Extended Bose–Hubbard model on the chain at fixed chemical potential: moment bootstrap

Each site of the infinite chain holds any number of bosons, n = b†b. A site has 2 neighbours.
H = −Σ_⟨ij⟩ (b_i†b_j + h.c.) + ¼ Σ_⟨ij⟩ n_i n_j + ¾ Σ n_i(n_i − 1).
Bound e, the lowest energy per site over all particle numbers.

Bounds and proved ranges are rounded outwards (lower ends down, upper ends up). Gaps come from the rounded bounds.

For a first lower bound, dropping (b_i − b_j)†(b_i − b_j) ≥ 0 and n_i n_j ≥ 0 from every bond leaves ¾n(n − 1) − 2n on each site. For n = 0, 1, 2, … this convex function starts 0, −2, −5/2, −3/2, 1, so e ≥ −5/2.

Trial states give the upper bounds −1.1787 from a mean-field product with ⟨n⟩ = 1.15 and |⟨b⟩| = 1.04; −1.2562 from a product of clusters of 4 sites; −1.2885, −1.3049, −1.3068 and −1.3070 from matrix-product states of bond dimension 2, 4, 8 and 12.

The bootstrap works with the moments of a large periodic lattice's ground state, which stays a ground state when averaged over the space group, complex conjugation and the global phase. Let 1 be a neighbour of site 0, and average over the choices. Then
e = ¾⟨b†²b²⟩ − 2⟨b₀†b₁⟩ + ¼⟨n₀n₁⟩.
Minimizing this under constraints that the ground state obeys gives a lower bound. For any operators O, the matrix ⟨O†O′⟩ is positive (positivity), and ⟨[H, O]⟩ = 0 (stationarity). As no O can lower the energy, the matrix G(O, O′) = ½⟨O†[H, O′] + O′†[H, O]⟩ is positive too (stability). For example,
G(b, b) = −(3/2)⟨b†²b²⟩ + 2⟨b₀†b₁⟩ − ½⟨n₀n₁⟩
G(b†, b†) = (7/2)⟨n⟩ + (3/2)⟨b†²b²⟩ − 2⟨b₀†b₁⟩ + ½⟨n₀n₁⟩
G(n, n) = 2⟨b₀†b₁⟩
G(b², b²) = −(3/2)⟨b†²b²⟩ − 3⟨b†³b³⟩ + 4⟨b₀†²b₀b₁⟩ − ⟨b₀†²b₁†b₀²b₁⟩
G(b†b², b†b²) = −(3/2)⟨b†²b²⟩ − (9/2)⟨b†³b³⟩ − (3/2)⟨b†⁴b⁴⟩ + 4⟨b₀†²b₀b₁⟩ − ½⟨b₀†²b₁†b₀²b₁⟩ + 2⟨b₀†³b₀²b₁⟩ − ½⟨b₀†³b₁†b₀³b₁⟩
G(b†², b†²) = 3 + 26⟨n⟩ + (39/2)⟨b†²b²⟩ + 3⟨b†³b³⟩ − 8⟨b₀†b₁⟩ + 4⟨n₀n₁⟩ − 4⟨b₀†²b₀b₁⟩ + ⟨b₀†²b₁†b₀²b₁⟩
G(b, b†b²) = −(3/2)⟨b†²b²⟩ − (3/2)⟨b†³b³⟩ + 2⟨b₀†²b₀b₁⟩ − ½⟨b₀†²b₁†b₀²b₁⟩

The first rung is positivity for the operators 1, b₀², b₀³, and b, b† and n on site 0 and its 2 neighbours. Later rungs add stationarity and stability, which grow with the moments in use, and these groups of operators with their adjoints (not counting any that the first rung has):
hops (16 operators): b_i†b_j, n_j on bonds with an end within two steps
far (24 operators): b within seven steps
two-step (6 operators): b_i†b_k for two-step paths that contain site 0
cubics (70 operators): b_i, n_i b_i, n_i b_j, b_i†b_j² on the hops' bonds
pairs (25 operators): b_i², b_i b_j there
quartics (37 operators): b_i†²b_i², b_i†²b_i b_j, n_i n_j there
integers: ⟨O†(n₀ − m)(n₀ − m − 1)O′⟩ is positive, for m = 0…3 and O of degree 2 or less
Each dual certificate is checked in interval arithmetic. Its residual is controlled by a priori bounds ⟨b†ᵏbᵏ⟩ ≤ 2.4, 3.2, 5.5, 11, … for k = 1, 2, …, which follow from G(bᵏ, bᵏ) ≥ 0.

Each row keeps the earlier constraints. Where there was a choice, the first column shows the gap that each candidate would leave, and the best was taken. Gaps to −1.3070 are relative to the size of the best trial state's hopping energy, which is 2.28.
gap if added | added | moments | largest matrix | e ≥ | gap | seconds (other candidates excluded)
– | first rung | 7 | 4 | −1.8907 | 26% | 0.02
– | stationarity and stability | 13 | 4 | −1.8907 | 26% | 0.03
hops 3.7%, far 26%, two-step 15%, cubics 8.8%, pairs 26%, quartics 22%, integers 21% | hops | 83 | 20 | −1.3917 | 3.7% | 0.07
far 3.7%, two-step 3.0%, cubics 1.9%, pairs 3.0%, quartics 1.8%, integers 3.7% | quartics | 228 | 57 | −1.3472 | 1.8% | 0.2
far 1.7%, two-step 1.5%, cubics 1.3%, pairs 1.8%, integers 1.6% | cubics | 843 | 57 | −1.3356 | 1.3% | 2
far 1.2%, two-step 1.2%, pairs 1.3%, integers 1.3% | two-step | 908 | 63 | −1.3339 | 1.2% | 2
far 1.1%, pairs 1.2%, integers 1.2% | far | 1073 | 63 | −1.3320 | 1.1% | 3
pairs 1.1%, integers 1.1% | integers | 1131 | 63 | −1.3319 | 1.1% | 4
– | pairs | 1223 | 63 | −1.3318 | 1.1% | 5
The last rung has 93 stationarity equations. Its gap is 2.6% without stability, 1.7% without hops, 1.5% without cubics, 1.4% without quartics, 1.2% without two-step, 1.2% without far and still 1.1% without any one of stationarity, integers or pairs.

Some optimal moments of the first and last rungs follow. They are uncertified, and quantities at an optimum use their unrounded values. Extremizing a moment on the last rung, with the energy held below the best trial state's, proves a range for it. A dash marks a first-rung moment that isn't in e, or a range that wasn't calculated.
moment | first rung | last rung | proved range
⟨n⟩ | 1.38 | 1.20 | 1.11 to 1.29
⟨b†²b²⟩ | 0.52 | 0.88 | 0.73 to 1.05
⟨b₀†b₁⟩ | 1.38 | 1.15 | 1.05 to 1.23
⟨n₀n₁⟩ | 1.891 | 1.231 | –
⟨b†³b³⟩ | – | 0.366 | –
At the last optimum, G(b, b†b²)² ≤ G(b, b) G(b†b², b†b²) reads 0.215² ≤ 0.361 × 1.48. The density is strictly between 1 and 2, which excludes a Mott insulator of integer filling. Maximizing e under the same constraints, with no trial state, gives e ≤ −0.4908. In all, −1.3318 ≤ e ≤ −1.3070. Fitted to the last rung's moments, the operator A ≈ b₀ + 0.2n₀b₀ − 0.64 Σ_j b_j + 0.053n₀ Σ_j b_j − 0.0097 Σ_j n_j b_j has ⟨A†A⟩ = 0.0028 before rounding, against 1.2 for its first term alone, so its square is a nearly tight constraint.

With stationarity, stability, hops, quartics and cubics added, at other chemical potentials:
coefficient of Σ n | e ≥ | trial state's e | ⟨n⟩
3/4 | −0.581 | −0.557 | 0.69 to 0.91
3/8 | −0.921 | −0.894 | 0.89 to 1.11
−3/8 | −1.824 | −1.793 | 1.29 to 1.50
−3/4 | −2.386 | −2.352 | 1.48 to 1.69